A lower bound worked in full for ClMgF, (4e, 4o)

The model geometry is linear, with these bond lengths in Å: Mg–F 1.75; Mg–Cl 2.19. H is the Coulomb Hamiltonian of 4 electrons in the 4 natural orbitals of a ¹A₁ CASSCF/cc-pVDZ solution, with 17 inner orbitals (11 a₁, 3 b₁, 3 b₂) kept full.

Orbitals (C2v labels; outer means beyond the valence shells):
1 (b₁), 2 (b₂): F 2pπ
3 (b₁), 4 (b₂): outer F pπ

With E_pq = Σ_σ a†_pσ a_qσ, and leaving out the constant energy of the nuclei and inner orbitals, H = Σ h_pq E_pq + ½ Σ (pq|rs)(E_pq E_rs − δ_qr E_ps). The integrals below, rounded to whole millihartrees (mEh), define this finite model, whose lower bounds say nothing about the continuum. Those not related to them by permutation symmetry are zero.
h₁₁ = −2846, h₂₂ = −2846, h₃₃ = −1292, h₄₄ = −1292, h₁₃ = 673, h₂₄ = −673
(11|11) = 827, (22|22) = 827, (33|33) = 614, (44|44) = 614, (11|22) = 747, (11|33) = 689, (11|44) = 633, (22|33) = 633, (22|44) = 689, (33|44) = 561
(12|12) = 40, (13|13) = 183, (14|14) = 19, (23|23) = 19, (24|24) = 183, (34|34) = 26
(11|13) = −245, (11|24) = 218, (12|14) = 14, (12|23) = −14, (12|34) = −28, (13|22) = −218, (13|24) = −146, (13|33) = −189, (13|44) = −173, (14|23) = −19, (14|34) = −8, (22|24) = 245, (23|34) = 8, (24|33) = 173, (24|44) = 189

Enclose its lowest singlet energy E by a trial state and a certificate short enough to check.

Energy bounds are rounded outwards (lower ones down, upper ones up), and floors on eigenvalues and the certificate's constant are rounded down. Gaps come from the printed energies.

The determinant Φ with occupations |2200⟩ has E₀ = 2h₁₁ + 2h₂₂ + (11|11) + (22|22) + 4(11|22) − 2(12|12) = −6822. These orthogonal functions have its spin:
E₃₁E₄₂Φ, with squared norm 4 and coupling to Φ 4(13|24) − 2(14|23) = −546
E₃₁²Φ/2, with coupling to Φ (13|13) = 183, lies −2h₁₁ + 2h₃₃ − (11|11) + (33|33) − 4(11|22) + 4(22|33) + 2(12|12) − 2(23|23) = 2481 above it
E₄₂²Φ/2, with coupling to Φ (24|24) = 183
On Φ and these, H − E₀ has the lower triangle [0; −546, 11248; 183, −528, 2481; 183, −528, 0, 2481]. The coefficients 1, 0.04, −0.06, −0.06 give E ≤ −6822 − 46.6712/1.0136 ≤ −6868.04. Full CI, which is numerically exact, gives E ≤ −6869.657, so the correlation energy E₀ − E is 47.657 mEh.

On 4 electrons, H is a sum over pairs of K = (h + h′)/3 + v, where h and h′ act on the pair's two electrons and v is their repulsion. A singlet has on average 3 singlet and 3 triplet pairs. Each costs at least K's lowest eigenvalue for its spin (the D condition). The normalized pair 11 has 2×(−2846)/3 + 827 = −1070.3, and 12 has (−2846 − 2846)/3 + 747 ± 40. Here are K's blocks, as rounded lower triangles, each with a floor on its eigenvalues that was proved by exact elimination.
Singlet 11, 13, 22, 24, 33, 44: [−1070.3; −29.2, −507.3; 40.0, −19.8, −1070.3; 19.8, −47.0, 29.2, −507.3; 183.0, 50.0, 19.0, 11.3, −247.3; 19.0, −11.3, 183.0, −50.0, 26.0, −247.3] ≥ −1142.1
Singlet 12, 14, 23, 34: [−1110.3; 7.7, −727.3; −7.7, −174.0, −727.3; −165.0, 43.3, −43.3, −274.3] ≥ −1142.6
Triplet 12, 14, 23, 34: [−1190.3; −20.3, −765.3; −20.3, 118.0, −765.3; −127.0, 59.3, 59.3, −326.3] ≥ −1209.2
Triplet 13, 24: [−873.3; −9.0, −873.3] ≥ −882.4
So E ≥ −3×1142.6 − 3×1209.2 = −7055.4, a gap of 390% of the correlation energy.

Holes give the Q condition. The full shell has the Fock elements F₁₁ = −2846 + 827 + 2×747 − 40 + 2×689 − 183 + 2×633 − 19 = 1877, F₂₂ = −2846 + 827 + 2×747 − 40 + 2×633 − 19 + 2×689 − 183 = 1877, F₃₃ = −1292 + 614 + 2×689 − 183 + 2×633 − 19 + 2×561 − 26 = 2860, F₄₄ = −1292 + 614 + 2×633 − 19 + 2×689 − 183 + 2×561 − 26 = 2860, F₁₃ = −521 and F₂₄ = 521, and the energy tr(h + F) = 1198. Its 4 holes have −F for h and the same repulsion, and form 3 singlet and 3 triplet pairs.
Singlet 11, 13, 22, 24, 33, 44: [−424.3; −100.9, −707.0; 40.0, −19.8, −424.3; 19.8, −47.0, 100.9, −707.0; 183.0, −21.7, 19.0, 11.3, −1292.7; 19.0, −11.3, 183.0, 21.7, 26.0, −1292.7] ≥ −1349.2
Singlet 12, 14, 23, 34: [−464.3; 58.3, −927.0; −58.3, −174.0, −927.0; −165.0, −7.3, 7.3, −1319.7] ≥ −1350.5
Triplet 12, 14, 23, 34: [−544.3; 30.3, −965.0; 30.3, 118.0, −965.0; −127.0, 8.7, 8.7, −1371.7] ≥ −1391.4
Triplet 13, 24: [−1073.0; −9.0, −1073.0] ≥ −1082.0
So E ≥ 1198 − 3×1350.5 − 3×1391.4 = −7027.7, a gap of 332%.

Subtracting squares first does better. Let γ_pq = ⟨E_pq⟩ and Γ_pq,rs = Σ_στ ⟨a†_pσ a†_qτ a_sτ a_rσ⟩ = Γ_qp,sr = Γ_rs,pq in a real state, so that ⟨H⟩ = Σ h_pq γ_pq + ½ Σ (pr|qs) Γ_pq,rs. ‖B‖² is ⟨B†B⟩ summed over any spin components, P†_pq = a†_p↑a†_q↓ + a†_q↑a†_p↓ (one term if p = q), and σ_pq = a†_p σ a_q with Pauli's matrices.
s₁ = ‖E₂₄ − 0.36E₁₃ − 0.12E₃₁ + 0.1E₄₂‖² = 0.0144γ₁₁ + 0.01γ₂₂ + 0.1296γ₃₃ + γ₄₄ + 0.144Γ₁₃,₃₁ + 1.01Γ₂₄,₄₂ + 0.0864Γ₁₁,₃₃ − 0.312Γ₁₂,₃₄ − 0.744Γ₁₄,₃₂ + 0.2Γ₂₂,₄₄
s₂ = ‖P†₂₂ + 0.54P†₁₁ + 0.07P†₄₄ + 0.04P†₃₃‖² = 1.2981 − 0.2916γ₁₁ − γ₂₂ − 0.0016γ₃₃ − 0.0049γ₄₄ + 0.1458Γ₁₁,₁₁ + 0.5Γ₂₂,₂₂ + 0.0008Γ₃₃,₃₃ + 0.00245Γ₄₄,₄₄ + 0.54Γ₁₁,₂₂ + 0.0216Γ₁₁,₃₃ + 0.0378Γ₁₁,₄₄ + 0.04Γ₂₂,₃₃ + 0.07Γ₂₂,₄₄ + 0.0028Γ₃₃,₄₄
s₃ = ‖σ₂₄ − 0.27σ₂₂ − 0.06σ₄₂‖² = 0.2295γ₂₂ + 3γ₄₄ − 1.62γ₂₄ − 0.2187Γ₂₂,₂₂ − 2.0072Γ₂₄,₂₄ − 1.0036Γ₂₄,₄₂ + 1.5228Γ₂₂,₂₄ + 0.36Γ₂₂,₄₄
s₄ = ‖E₃₄ − 0.97E₁₂ − 0.75E₄₃ + 0.72E₂₁‖² = 0.5184γ₁₁ + 0.9409γ₂₂ + 0.5625γ₃₃ + γ₄₄ + 1.4593Γ₁₂,₂₁ + 1.5625Γ₃₄,₄₃ − 1.3968Γ₁₁,₂₂ + 2.895Γ₁₃,₂₄ − 3.02Γ₁₄,₂₃ − 1.5Γ₃₃,₄₄
s₅ = ‖E₁₃ + 0.11E₄₄ − 0.09E₄₂ + 0.07E₃₁‖² = 0.0049γ₁₁ + 0.0081γ₂₂ + γ₃₃ + 0.0121γ₄₄ − 0.0198γ₂₄ + 1.0049Γ₁₃,₃₁ + 0.0081Γ₂₄,₄₂ + 0.0121Γ₄₄,₄₄ + 0.14Γ₁₁,₃₃ − 0.18Γ₁₂,₃₄ − 0.0126Γ₁₄,₃₂ + 0.2354Γ₁₄,₃₄ − 0.0198Γ₂₄,₄₄
s₆ = ‖σ₁₃ − 0.72σ₂₄ − 0.08σ₃₁ + 0.06σ₄₂‖² = 0.0192γ₁₁ + 0.0108γ₂₂ + 3γ₃₃ + 1.5552γ₄₄ − 2.0128Γ₁₃,₁₃ − 1.0064Γ₁₃,₃₁ − 1.044Γ₂₄,₂₄ − 0.522Γ₂₄,₄₂ + 0.48Γ₁₁,₃₃ − 0.2352Γ₁₂,₃₄ − 0.4704Γ₁₂,₄₃ + 2.8992Γ₁₄,₂₃ + 1.4496Γ₁₄,₃₂ + 0.2592Γ₂₂,₄₄
s₇ = ‖P†₁₁ − 0.28P†₁₃ + 0.04P†₃₃‖² = 1.1584 − 1.0784γ₁₁ − 0.08γ₃₃ + 0.5824γ₁₃ + 0.5Γ₁₁,₁₁ + 0.0784Γ₁₃,₁₃ + 0.0784Γ₁₃,₃₁ + 0.0008Γ₃₃,₃₃ − 0.56Γ₁₁,₁₃ + 0.04Γ₁₁,₃₃ − 0.0224Γ₁₃,₃₃
s₈ = ‖P†₁₂ − 0.48P†₂₃ − 0.03P†₃₄‖² = 2.4626 − γ₁₁ − 1.2304γ₂₂ − 0.2313γ₃₃ − 0.0009γ₄₄ + 0.96γ₁₃ − 0.0288γ₂₄ + Γ₁₂,₁₂ + Γ₁₂,₂₁ + 0.2304Γ₂₃,₂₃ + 0.2304Γ₂₃,₃₂ + 0.0009Γ₃₄,₃₄ + 0.0009Γ₃₄,₄₃ − 0.96Γ₁₂,₂₃ − 0.96Γ₁₂,₃₂ − 0.06Γ₁₂,₃₄ − 0.06Γ₁₂,₄₃ + 0.0288Γ₂₃,₃₄ + 0.0288Γ₂₃,₄₃
s₉ = ‖E₁₄ − 0.99E₂₃ − 0.21E₃₄ + 0.11E₁₂‖² = 0.0121γ₂₂ + 0.9801γ₃₃ + 1.0441γ₄₄ + 0.22γ₂₄ + 0.0121Γ₁₂,₂₁ + Γ₁₄,₄₁ + 0.9801Γ₂₃,₃₂ + 0.0441Γ₃₄,₄₃ + 0.22Γ₁₂,₄₁ − 0.2178Γ₁₃,₂₂ − 1.98Γ₁₃,₄₂ − 0.0462Γ₁₄,₂₃ − 0.42Γ₁₄,₄₃ + 0.4158Γ₂₄,₃₃
s₁₀ = ‖E₂₁ − 0.98E₄₃ + 0.57E₁₄‖² = γ₁₁ + 0.9604γ₃₃ + 0.3249γ₄₄ + Γ₁₂,₂₁ + 0.3249Γ₁₄,₄₁ + 0.9604Γ₃₄,₄₃ + 1.14Γ₁₁,₂₄ − 1.1172Γ₁₃,₄₄ − 1.96Γ₁₄,₂₃

In ⟨H⟩ − 596s₁ − 241s₂ − 38.4s₃ − 65s₄ − 458s₅ − 79s₆ − 146.2s₇ − 28.8s₈ − 129s₉ − 27.3s₁₀, these coefficients change:
constant: −1.2981×241 − 1.1584×146.2 − 2.4626×28.8 ≥ −553.13
γ₁₁: −2846 − 0.0144×596 + 0.2916×241 − 0.5184×65 − 0.0049×458 − 0.0192×79 + 1.0784×146.2 + 28.8 − 27.3 ≈ −2662.6
γ₂₂: −2846 − 0.01×596 + 241 − 0.2295×38.4 − 0.9409×65 − 0.0081×458 − 0.0108×79 + 1.2304×28.8 − 0.0121×129 ≈ −2651.62
γ₃₃: −1292 − 0.1296×596 + 0.0016×241 − 0.5625×65 − 458 − 3×79 + 0.08×146.2 + 0.2313×28.8 − 0.9801×129 − 0.9604×27.3 ≈ −2234.71
γ₄₄: −1292 − 596 + 0.0049×241 − 3×38.4 − 65 − 0.0121×458 − 1.5552×79 + 0.0009×28.8 − 1.0441×129 − 0.3249×27.3 ≈ −2338.95
γ₁₃: 1346 − 0.5824×146.2 − 0.96×28.8 ≈ 1233.21
γ₂₄: −1346 + 1.62×38.4 + 0.0198×458 + 0.0288×28.8 − 0.22×129 ≈ −1302.27
Γ₁₁,₁₁: 413.5 − 0.1458×241 − 0.5×146.2 ≈ 305.26
Γ₁₂,₁₂: 747 − 28.8 = 718.2
Γ₁₂,₂₁: 40 − 1.4593×65 − 28.8 − 0.0121×129 − 27.3 ≈ −112.52
Γ₁₃,₁₃: 689 + 2.0128×79 − 0.0784×146.2 ≈ 836.55
Γ₁₃,₃₁: 183 − 0.144×596 − 1.0049×458 + 1.0064×79 − 0.0784×146.2 ≈ −295.02
Γ₁₄,₄₁: 19 − 129 − 0.3249×27.3 ≈ −118.87
Γ₂₂,₂₂: 413.5 − 0.5×241 + 0.2187×38.4 ≈ 301.4
Γ₂₃,₂₃: 633 − 0.2304×28.8 ≈ 626.36
Γ₂₃,₃₂: 19 − 0.2304×28.8 − 0.9801×129 ≈ −114.07
Γ₂₄,₂₄: 689 + 2.0072×38.4 + 1.044×79 ≈ 848.55
Γ₂₄,₄₂: 183 − 1.01×596 + 1.0036×38.4 − 0.0081×458 + 0.522×79 ≈ −342.89
Γ₃₃,₃₃: 307 − 0.0008×241 − 0.0008×146.2 ≈ 306.69
Γ₃₄,₃₄: 561 − 0.0009×28.8 ≈ 560.97
Γ₃₄,₄₃: 26 − 1.5625×65 − 0.0009×28.8 − 0.0441×129 − 0.9604×27.3 ≈ −107.5
Γ₄₄,₄₄: 307 − 0.00245×241 − 0.0121×458 ≈ 300.87
Γ₁₁,₁₃: −490 + 0.56×146.2 ≈ −408.13
Γ₁₁,₂₂: 40 − 0.54×241 + 1.3968×65 ≈ 0.65
Γ₁₁,₂₄: 28 − 1.14×27.3 ≈ −3.12
Γ₁₁,₃₃: 183 − 0.0864×596 − 0.0216×241 − 0.14×458 − 0.48×79 − 0.04×146.2 ≈ 18.41
Γ₁₁,₄₄: 19 − 0.0378×241 ≈ 9.89
Γ₁₂,₂₃: −28 + 0.96×28.8 ≈ −0.35
Γ₁₂,₃₂: −436 + 0.96×28.8 ≈ −408.35
Γ₁₂,₃₄: −292 + 0.312×596 + 0.18×458 + 0.2352×79 + 0.06×28.8 ≈ −3.3
Γ₁₂,₄₁: 28 − 0.22×129 = −0.38
Γ₁₂,₄₃: −38 + 0.4704×79 + 0.06×28.8 ≈ 0.89
Γ₁₃,₂₂: −28 + 0.2178×129 ≈ 0.1
Γ₁₃,₂₄: −56 − 2.895×65 ≈ −244.18
Γ₁₃,₃₃: −378 + 0.0224×146.2 ≈ −374.73
Γ₁₃,₄₂: −38 + 1.98×129 = 217.42
Γ₁₃,₄₄: −16 + 1.1172×27.3 ≈ 14.5
Γ₁₄,₂₃: −56 + 3.02×65 − 2.8992×79 + 0.0462×129 + 1.96×27.3 ≈ −29.27
Γ₁₄,₃₂: −292 + 0.744×596 + 0.0126×458 − 1.4496×79 ≈ 42.68
Γ₁₄,₃₄: −346 − 0.2354×458 ≈ −453.81
Γ₁₄,₄₃: −16 + 0.42×129 = 38.18
Γ₂₂,₂₄: 490 − 1.5228×38.4 ≈ 431.52
Γ₂₂,₃₃: 19 − 0.04×241 = 9.36
Γ₂₂,₄₄: 183 − 0.2×596 − 0.07×241 − 0.36×38.4 − 0.2592×79 ≈ 12.63
Γ₂₃,₃₄: 16 − 0.0288×28.8 ≈ 15.17
Γ₂₃,₄₃: 346 − 0.0288×28.8 ≈ 345.17
Γ₂₄,₃₃: 16 − 0.4158×129 ≈ −37.64
Γ₂₄,₄₄: 378 + 0.0198×458 ≈ 387.07
Γ₃₃,₄₄: 26 − 0.0028×241 + 1.5×65 ≈ 122.83
Sharing each, unrounded, among its equal moments gives new integrals, and a new K.
Singlet 11, 13, 22, 24, 33, 44: [−1164.54; 2.08, −1090.91; 0.65, 0.07, −1164.95; −2.21, −13.38, −1.82, −1157.87; 18.41, 25.70, 9.36, −26.61, −876.43; 9.89, 10.25, 12.63, −33.25, 122.83, −957.57] ≥ −1165.80
Singlet 12, 14, 23, 34: [−1165.72; 0.76, −1153.06; 1.18, 6.70, −1116.48; −1.20, −2.28, −36.88, −1071.08] ≥ −1165.79
Triplet 12, 14, 23, 34: [−940.69; 1.14, −915.32; −1.53, −35.97, −888.34; −2.09, −40.46, 52.05, −856.09] ≥ −940.75
Triplet 13, 24: [−500.86; −230.80, −472.08] ≥ −717.72
So E ≥ −553.13 − 3×1165.80 − 3×940.75 = −6872.78, a gap of 6.6%, and with the short trial state −6872.78 ≤ E ≤ −6868.04.

What each square buys, with the weights optimized afresh each time:
square | E ≥ with those up to it | E ≥ with all but it
s₁ | −7000.2 | −6960.3
s₂ | −6961.3 | −6965.1
s₃ | −6938.6 | −6897.2
s₄ | −6919.2 | −6910.5
s₅ | −6912.0 | −6898.0
s₆ | −6907.1 | −6889.1
s₇ | −6904.8 | −6905.8
s₈ | −6891.8 | −6888.2
s₉ | −6885.0 | −6890.7
s₁₀ | −6872.7 | −6885.0

A semidefinite program over all squares of aa, a†a† and a†a (DQG) certifies −6870.131 (a gap of 0.99%, in 0.02 s). Adding T1 and T2′, the sums of two squares of cubic operators whose three-electron terms cancel, gives −6869.749 (a gap of 0.19%, in 0.04 s).